Weighted Anderson clusters for the spin-(½, 3/2, 1) Heisenberg double sawtooth chain

Each cell n ∈ ℤ has spins aₙ, bₙ and cₙ of lengths ½, 3/2 and 1 (ħ = 1), and

H = Σₙ [aₙ·bₙ + aₙ·cₙ + bₙ·aₙ₊₁ + cₙ·aₙ₊₁ + 0.25 aₙ·aₙ₊₁].

Bound the ground-state energy per cell, e, by sharing each coupling among its copies in a finite cluster, equally and then optimally.

Gaps come from the printed, rounded bounds.

If the translates of K add up to H, then e is at least K's lowest level. All bounds are verified and rounded outwards. On the consecutive sites a₁, b₁, c₁, a₂ (written a₁…a₂), equal shares give

K = a₁·b₁ + a₁·c₁ + b₁·a₂ + c₁·a₂ + (1/4) a₁·a₂.

For total spin 3/2, with a₁ + b₁ and a₁ + b₁ + c₁ of lengths (1, 1), (2, 1), (1, 2) or (2, 2), the matrix is [[−29/64, −13√5/64, −3√5/64, 9√5/64], [−13√5/64, 23/64, −3/64, 9/64], [−3√5/64, −3/64, −201/64, −57/64], [9√5/64, 9/64, −57/64, −49/64]]. The sectors of K begin at −2.4375 for total spin ½ (3 multiplets), −3.4375 for 3/2 (4), −0.9375 for 5/2 (3) and 2.5625 for 7/2 (1). So e ≥ −3.4375.

On a₁…c₂, equal shares give

K = (1/2) (a₁·b₁ + a₂·b₂ + a₁·c₁ + a₂·c₂) + b₁·a₂ + c₁·a₂ + (1/4) a₁·a₂.

The lowest sectors of K begin at −2.438 for total spin 1 (25 multiplets), −2.660 for 2 (29), −2.867 for 3 (23) and −3.0853 for 4 (13). So e ≥ −3.086.

The lowest multiplet has ⟨a₁·b₁⟩ = −1.05 and ⟨a₂·b₂⟩ = −0.76; ⟨a₁·c₁⟩ = −0.70 and ⟨a₂·c₂⟩ = −0.51. To first order, moving part of a positive coupling to a copy with a higher mean raises the level. Optimizing and rounding gives

K = 0.05 a₁·b₁ + 0.95 a₂·b₂ + 0.05 a₁·c₁ + 0.95 a₂·c₂ + b₁·a₂ + c₁·a₂ + 0.25 a₁·a₂.

The lowest sectors of K begin at −2.005 for total spin 2, −2.471 for 3, −2.94104 for 4 and −2.918 for 5. So e ≥ −2.942. This cluster's −2.941 in the table below uses the shares before rounding.

Matrix-product states of bond dimension χ give e ≤ −2.832 (χ = 2), −2.9258 (χ = 4) and −2.9259 (χ = 8 to 48). For 10 of the 13 clusters tried, picked by their results, the table has the lower bound with equal shares, that level's total spin, and the bound with optimized shares. A gap is the distance to −2.9259 as a fraction of |e| ≈ 2.9259.

cluster | spins | states | equal shares | total spin | gap | optimized | gap | time
a₁…a₂ | 4 | 48 | −3.4375 | 3/2 | 17% | −3.4375 | 17% | 0.01 s
a₁…b₂ | 5 | 192 | −3.259 | 3 | 11% | −3.254 | 11% | 0.02 s
a₁…c₂ | 6 | 576 | −3.086 | 4 | 5.5% | −2.941 | 0.52% | 0.05 s
b₁…a₃ | 6 | 576 | −3.086 | 4 | 5.5% | −2.941 | 0.52% | 0.04 s
c₁…b₃ | 6 | 576 | −3.188 | 4 | 9.0% | −3.186 | 8.9% | 0.04 s
a₁…a₃ | 7 | 1152 | −3.160 | 7/2 | 8.0% | −2.939 | 0.45% | 0.09 s
b₁…b₃ | 7 | 2304 | −3.018 | 11/2 | 3.1% | −2.941 | 0.52% | 0.09 s
a₁…b₃ | 8 | 4608 | −3.086 | 5 | 5.5% | −2.939 | 0.45% | 0.5 s
c₁…a₄ | 8 | 3456 | −3.112 | 9/2 | 6.4% | −2.939 | 0.45% | 0.4 s
a₁…c₃ | 9 | 13824 | −3.024 | 6 | 3.4% | −2.9310 | 0.17% | 1 s

So −2.9310 ≤ e ≤ −2.9259. The lower bound comes from the row a₁…c₃, by a separate certificate that is not printed. The cluster c₁…b₃, which cuts a₁·c₁, b₁·a₂, a₁·a₂ on the left and a₃·c₃, b₃·a₄, a₃·a₄ on the right, leaves an optimized gap of 0.2601, which is 17 times the 0.0151 of a₁…c₂, which cuts b₀·a₁, c₀·a₁, a₀·a₁ on the left and b₂·a₃, c₂·a₃, a₂·a₃ on the right. On c₁…a₄ optimizing gains 0.173. With the rest kept equal, reweighting aₙ·bₙ, aₙ·cₙ, bₙ·aₙ₊₁ and cₙ·aₙ₊₁ alone recovers over 99.9% of the unrounded gain; aₙ·aₙ₊₁ alone, 0.5% (separate gains need not add up).

On a₁…c₃, the rounded shares below, listed from left to right, prove e ≥ −2.9311. This cluster's −2.9310 in the table above uses the shares before rounding. At the optimum, some state of the lowest level gives all copies of a term one mean. The means are uncertified.

term | copies' means at equal shares | new shares | common mean at the optimum | trial state
aₙ·bₙ | −1.05, −0.80, −0.84 | 0.05, 0.68, 0.27 | −0.893 | −0.894
aₙ·cₙ | −0.70, −0.53, −0.56 | 0.05, 0.68, 0.27 | −0.595 | −0.596
bₙ·aₙ₊₁ | −0.96, −0.95 | 0.7, 0.3 | −0.898 | −0.894
cₙ·aₙ₊₁ | −0.64, −0.63 | 0.7, 0.3 | −0.599 | −0.596
aₙ·aₙ₊₁ | 0.23, 0.20 | 0.3, −0.05 | 0.215 | 0.210

With coupling J on aₙ·aₙ₊₁, the cluster a₁…c₂ has these rounded best shares. The upper bounds use χ ≤ 16.

J | equal-share bound | shares of aₙ·bₙ | aₙ·cₙ | e ≥ | e ≤
0.125 | −3.116 | 0.02, 0.98 | 0.02, 0.98 | −2.972 | −2.952
0.375 | −3.056 | 0.1, 0.9 | 0.1, 0.9 | −2.919 | −2.899
0.5 | −3.026 | 0.1, 0.9 | 0.1, 0.9 | −2.889 | −2.873
0.75 | −2.967 | 0.15, 0.85 | 0.15, 0.85 | −2.843 | −2.822